Bounds on LiH₃⁴⁺ (regular tetrahedron, R = 2.5 bohr) carried over from other molecules

Two electrons move in the continuum around fixed nuclei: Li, H(1), H(2) and H(3) form a regular tetrahedron of edge R, where R = 2.5. In atomic units Ĥ = h₁ + h₂ + 1/r₁₂, with h = −∇²/2 − 3/r_Li − 1/r_H(1) − 1/r_H(2) − 1/r_H(3). Energies omit the nuclear repulsion, 3·1/2.5 + 3·3/2.5 = 4.8. The point group is C3v, with Li at (0, 0, 1.02), H(1) at (1.44, 0, −1.02), H(2) at (−0.72, 1.25, −1.02) and H(3) at (−0.72, −1.25, −1.02). How well do certified results for other charges and sizes bound the energy E of its lowest singlet and triplet, with no new integral?

Bounds are rounded outwards (lower ones down, upper ones up), with L/κ and its weighted sum rounded down. Percentages come from the printed numbers.

Let another molecule have the certified lower bound L, and fit on some of these centres when enlarged κ times. Scaling gives κT − ΣZ/r + 1/r₁₂ ≥ L/κ with its charges Z, where T is the kinetic energy. Averaging over equivalent placings shares those charges out. From a library of solved molecules of comparable charge and size, a linear program picks some, with weights w that use no more repulsion than Ĥ has (Σw ≤ 1), and leave a share t = 1 − Σwκ ≥ 0 of T. If charges totalling z are still missing, they and tT are bounded like a hydrogenic atom, which costs z²/t for singlets and 5z²/(8t) for triplets. Then E is at least Σ wL/κ less that cost. Each row names a molecule, its charges and the centres that it is put on, and κ is the first two centres' distance here over that in the molecule (rounded up if irrational).

singlets of diatomics | L | κ | Z at Li | Z at H(1) | L/κ | w
Li₂⁴⁺ (3, 3) on Li, H(1) | −11.539 | 2.5/2 = 1.25 | 3 | 1 | −9.232 | 0.4
Li₂⁴⁺ (3, 3) on Li, H(1) | −10.670 | 2.5/3 = 5/6 | 3 | 1 | −12.804 | 0.6
weighted sum |  | 1 | 3 | 1 | −11.3752 | 1

No charge is missing, so E ≥ −11.3752.

singlets of up to three centres | L | κ | Z at Li | Z at H(1) | L/κ | w
LiHe³⁺ (3, 2) on Li, H(1) | −8.620 | 2.5/3 = 5/6 | 3 | 2/3 | −10.344 | 3/13
BeLi⁵⁺ (4, 3) on Li, H(1) | −16.063 | 2.5/2.5 = 1 | 4 | 1 | −16.063 | 3/13
LiHe₂⁵⁺ (3, 2, 2) on Li, H(1), H(2) | −11.419 | 2.5/2 = 1.25 | 3 | 4/3 | −9.136 | 6/13
weighted sum |  | 1 | 3 | 1 | −10.3106 | 12/13

No charge is missing, so E ≥ −10.3106.

singlets of up to four centres | L | κ | Z at Li | Z at H(1) | L/κ | w
BeHeH⁵⁺ (4, 2, 1) on Li, H(1), H(2) | −16.669 | 2.5/2 = 1.25 | 4 | 1 | −13.336 | 1/3
HeH₃³⁺ (2, 1, 1, 1) on Li, H(1), H(2), H(3) | −4.984 | 2.5/3 = 5/6 | 2 | 1 | −5.981 | 0.5
BeH₃⁵⁺ (4, 1, 1, 1) on Li, H(1), H(2), H(3) | −16.060 | 2.5/2.5 = 1 | 4 | 1 | −16.060 | 1/6
weighted sum |  | 1 | 3 | 1 | −10.1125 | 1

No charge is missing, so E ≥ −10.1125. From above, the library's best singlet trial function for this shape, that of BH₃⁶⁺ (5, 1, 1, 1) on Li, H(1), H(2), H(3), with κ = 2, has T ≤ 21.954, 1/r₁₂ ≤ 2.806 and Σ1/r ≥ 9.352 at Li and 1.617 at H(1)/H(2)/H(3), so E ≤ 21.954/2² + (2.806 − 3·9.352 − 3·1.617)/2 ≤ −9.562.

triplets of diatomics | L | κ | Z at Li | Z at H(1) | L/κ | w
Li₂⁴⁺ (3, 3) on Li, H(1) | −10.670 | 2.5/3 = 5/6 | 3 | 1 | −12.804 | 0.2
Li₂⁴⁺ (3, 3) on H(1), H(2) | −10.670 | 2.5/3 = 5/6 | 0 | 2 | −12.804 | 0.1
BeLi⁵⁺ (4, 3) on Li, H(1) | −15.518 | 2.5/2 = 1.25 | 4 | 1 | −12.415 | 0.6
weighted sum |  | 1 | 3 | 1 | −11.2902 | 0.9

No charge is missing, so E ≥ −11.2902.

triplets of up to three centres | L | κ | Z at Li | Z at H(1) | L/κ | w
BeHe⁴⁺ (4, 2) on Li, H(1) | −11.689 | 2.5/3 = 5/6 | 4 | 2/3 | −14.027 | 0.3
LiHe₂⁵⁺ (3, 2, 2) on Li, H(1), H(2) | −10.715 | 2.5/2 = 1.25 | 3 | 4/3 | −8.572 | 0.6
weighted sum |  | 1 | 3 | 1 | −9.3513 | 0.9

No charge is missing, so E ≥ −9.3513.

triplets of up to four centres | L | κ | Z at Li | Z at H(1) | L/κ | w
LiH₂³⁺ (3, 1, 1) on Li, H(1), H(2) | −7.147 | 2.5/2.5 = 1 | 3 | 2/3 | −7.147 | 0.125
BHe₂⁷⁺ (5, 2, 2) on Li, H(1), H(2) | −21.718 | 2.5/1.5 = 5/3 | 5 | 4/3 | −13.031 | 0.125
HeH₃³⁺ (2, 1, 1, 1) on Li, H(1), H(2), H(3) | −4.665 | 2.5/3 = 5/6 | 2 | 1 | −5.598 | 0.5
BeH₃⁵⁺ (4, 1, 1, 1) on Li, H(1), H(2), H(3) | −12.160 | 2.5/2.5 = 1 | 4 | 1 | −12.160 | 0.25
weighted sum |  | 1 | 3 | 1 | −8.3613 | 1

No charge is missing, so E ≥ −8.3613. From above, the library's best triplet trial function for this shape, that of BH₃⁶⁺ (5, 1, 1, 1) on Li, H(1), H(2), H(3), with κ = 2, has T ≤ 15.282, 1/r₁₂ ≤ 0.971 and Σ1/r ≥ 6.117 at Li and 2.017 at H(1)/H(2)/H(3), so E ≤ 15.282/2² + (0.971 − 3·6.117 − 3·2.017)/2 ≤ −7.895.

Solving this system directly shows the losses. In brackets is each bound's distance from the direct upper bound, relative to the ionization energy (the ion's ground energy, from a separate trial function, less this level's upper bound: −5.705 + 9.696 = 3.991 for ¹A₁, −5.705 + 8.069 = 2.364 for ³A₁):

spin | direct enclosure | direct, without electron repulsion | carried lower bounds | carried upper bound
singlet | [−9.6965996, −9.6965829] | −11.412 (43%) | −11.3752 (42%), −10.3106 (15%), −10.1125 (10%) | −9.562 (3.4%)
triplet | [−8.069330, −8.069203] | −8.594 (22%) | −11.2902 (136%), −9.3513 (54%), −8.3613 (12%) | −7.895 (7.4%)

The carried bounds alone put the triplet at least 1.2007 above the singlet.